Superlattice of three kinds of layer, with ε₁, ε₂, ε₃, ε₄, ε₅, ε₆ and ε₇

An infinite stack has layers of kinds A, B and C. A bracket is 1 if the layers that end at i match it, forwards or backwards, and 0 otherwise, where a dot matches any layer. The energy is the sum over i of w = ε₁[B] + ε₂[C] + ε₃[AB] + ε₄[AC] + ε₅[BC] + ε₆[A.C] + ε₇[B.C]. Bound the least energy per layer, E₀, over all sequences, for (ε₁, ε₂, ε₃, ε₄, ε₅, ε₆, ε₇) = (9, −2, −6, 1, 2, 5, −5), (1, 2, −1, 1, −1, −2, −1) and (−1, 1, −2, −1, 1, 1, 1).

A sequence is a walk v → v′ on 9 states, the last two symbols, and w(x) is the cost of appending x. For any function u, u(v′) − u(v) telescopes, so E₀ ≥ min [w + u(v′) − u(v)] over all steps. Any cycle's mean cost is an upper bound, and the best u reaches the minimum mean cycle.

For (9, −2, −6, 1, 2, 5, −5), no step is cheaper than appending C to BC, so E₀ ≥ −2 − 5 = −7. Howard's policy iteration chooses one step p from each state, at first the cheapest. It keeps the best cycle, reroutes the states that miss it, and solves u(v) = w − (cycle mean) + u(v′) along p. The next round takes the steps of least w + u(v′). The table gives each round's p, after rerouting, and its u.

v | w(A) | w(B) | w(C) | p₁ | u₁
AA | 0 | 3 | 4 | B | 25/4
AB | −6 | 9 | 5 | A | 0
AC | 1 | 11 | 3 | A | 11/2
BA | 0 | 3 | −6 | C | 11/4
BB | −6 | 9 | −5 | A | 0
BC | 1 | 11 | −7 | A | 11/2
CA | 5 | −2 | −1 | B | 5/4
CB | −1 | 4 | 0 | A | 5
CC | 6 | 6 | −2 | A | 21/2

Round 1: repeating (ACAB) gives E₀ ≤ −13/4. Take u = u₁. Then no excess Δ = w + u(v′) − u(v) + 13/4 is negative:

v | u | Δ(A) | Δ(B) | Δ(C)
AA | 25/4 | 13/4 | 0 | 13/2
AB | 0 | 0 | 49/4 | 55/4
AC | 11/2 | 0 | 55/4 | 45/4
BA | 11/4 | 27/4 | 7/2 | 0
BB | 0 | 0 | 49/4 | 15/4
BC | 11/2 | 0 | 55/4 | 5/4
CA | 5/4 | 53/4 | 0 | 13/2
CB | 5 | 0 | 9/4 | 15/4
CC | 21/2 | 0 | 15/4 | 5/4

Δ vanishes along AC → CA → AB → BA → AC, which repeats (ABAC), so E₀ = (ε₁ + ε₂ + 2ε₃ + 2ε₄ + 2ε₇)/4 = −13/4. No other cycle ties. A cheapest fault, …(ABAC) ABABAC (ABAC)…, pays 7/2 on BA → AB. Now vary ε₃ alone. As E₀ is concave, certificates at the crossings and limits (not shown) prove the whole table.

a ground state | E₀ | range
(AB) | (9 + 2ε₃)/2 | ε₃ ≤ −19/2
(ABAC) | (2ε₃ − 1)/4 | −19/2 ≤ ε₃ ≤ −7/2
(C) | −2 | ε₃ ≥ −7/2

For (1, 2, −1, 1, −1, −2, −1), no step is cheaper than appending A to CB, so E₀ ≥ −1 − 2 = −3.

v | w(A) | w(B) | w(C) | p₁ | u₁ | p₂ | u₂ | p₃ | u₃
AA | 0 | 0 | 1 | A | 0 | C | 2 | B | 1
AB | −1 | 1 | −1 | A | −1 | C | 0 | C | 0
AC | 1 | 0 | 0 | B | −3 | B | 0 | B | 0
BA | 0 | 0 | 2 | A | 0 | B | 1 | B | 1
BB | −1 | 1 | 0 | A | −1 | C | 1 | C | 1
BC | 1 | 0 | 1 | B | −3 | B | 0 | B | 0
CA | −2 | −1 | 3 | A | −2 | A | 1 | B | 0
CB | −3 | 0 | 1 | A | −3 | A | −1 | A | −1
CC | −1 | −1 | 2 | A | −3 | B | −1 | B | −1

Gaps are relative to the full range of the energy per layer, from the minimum to the maximum mean cycle, 3.
Round 1: repeating (A) gives E₀ ≤ 0. The worst step, AB → BC, gives E₀ ≥ −1 − 3 + 1 = −3, a gap of 100%.
Round 2: repeating (CBAB) gives E₀ ≤ −1. A worst step, AA → AB, gives E₀ ≥ −2, a gap of 33%.
Round 3: repeating (CBAB) gives E₀ ≤ −1. Take u = u₃. Then no excess Δ = w + u(v′) − u(v) + 1 is negative:

v | u | Δ(A) | Δ(B) | Δ(C)
AA | 1 | 1 | 0 | 1
AB | 0 | 1 | 3 | 0
AC | 0 | 2 | 0 | 0
BA | 1 | 1 | 0 | 2
BB | 1 | 0 | 2 | 0
BC | 0 | 2 | 0 | 1
CA | 0 | 0 | 0 | 4
CB | −1 | 0 | 3 | 3
CC | −1 | 1 | 0 | 3

Δ vanishes along CB → BA → AB → BC → CB, which repeats (ABCB), so E₀ = (2ε₁ + ε₂ + 2ε₃ + 2ε₅ + 2ε₆)/4 = −1. No other cycle ties. A cheapest fault, …(ABCB) AABCB (ABCB)…, pays 1 on BA → AA. Now vary ε₄ alone.

a ground state | E₀ | range
(AC) | 1 + ε₄ | ε₄ ≤ −5
(AAC) | (2ε₄ − 2)/3 | −5 ≤ ε₄ ≤ −2
(AACC) | (ε₄ − 2)/2 | −2 ≤ ε₄ ≤ 0
(ABCB) | −1 | ε₄ ≥ 0

For (−1, 1, −2, −1, 1, 1, 1), no step is cheaper than appending B to AA, so E₀ ≥ −1 − 2 = −3.

v | w(A) | w(B) | w(C) | p₁ | u₁
AA | 0 | −3 | 1 | B | −1/2
AB | −2 | −1 | 3 | A | 0
AC | −1 | 0 | 2 | A | 2
BA | 0 | −3 | 1 | B | −1/2
BB | −2 | −1 | 3 | A | 0
BC | −1 | 0 | 2 | A | 2
CA | 1 | −2 | 0 | B | 1/2
CB | −1 | 0 | 2 | A | 1
CC | 0 | 1 | 1 | A | 3

Round 1: repeating (AB) gives E₀ ≤ −5/2. Take u = u₁. Then no excess Δ = w + u(v′) − u(v) + 5/2 is negative:

v | u | Δ(A) | Δ(B) | Δ(C)
AA | −1/2 | 5/2 | 0 | 6
AB | 0 | 0 | 3/2 | 15/2
AC | 2 | 0 | 3/2 | 11/2
BA | −1/2 | 5/2 | 0 | 6
BB | 0 | 0 | 3/2 | 15/2
BC | 2 | 0 | 3/2 | 11/2
CA | 1/2 | 5/2 | 0 | 4
CB | 1 | 0 | 3/2 | 11/2
CC | 3 | 0 | 3/2 | 7/2

Δ vanishes along AB → BA → AB, which repeats (AB), so E₀ = (ε₁ + 2ε₃)/2 = −5/2. No other cycle ties. A cheapest fault, …(AB) BAB (AB)…, pays 3/2 on AB → BB. Now vary ε₇ alone.

a ground state | E₀ | range
(BBCC) | (1 + 2ε₇)/2 | ε₇ ≤ −4
(ABAC) | (ε₇ − 3)/2 | −4 ≤ ε₇ ≤ −2
(AB) | −5/2 | ε₇ ≥ −2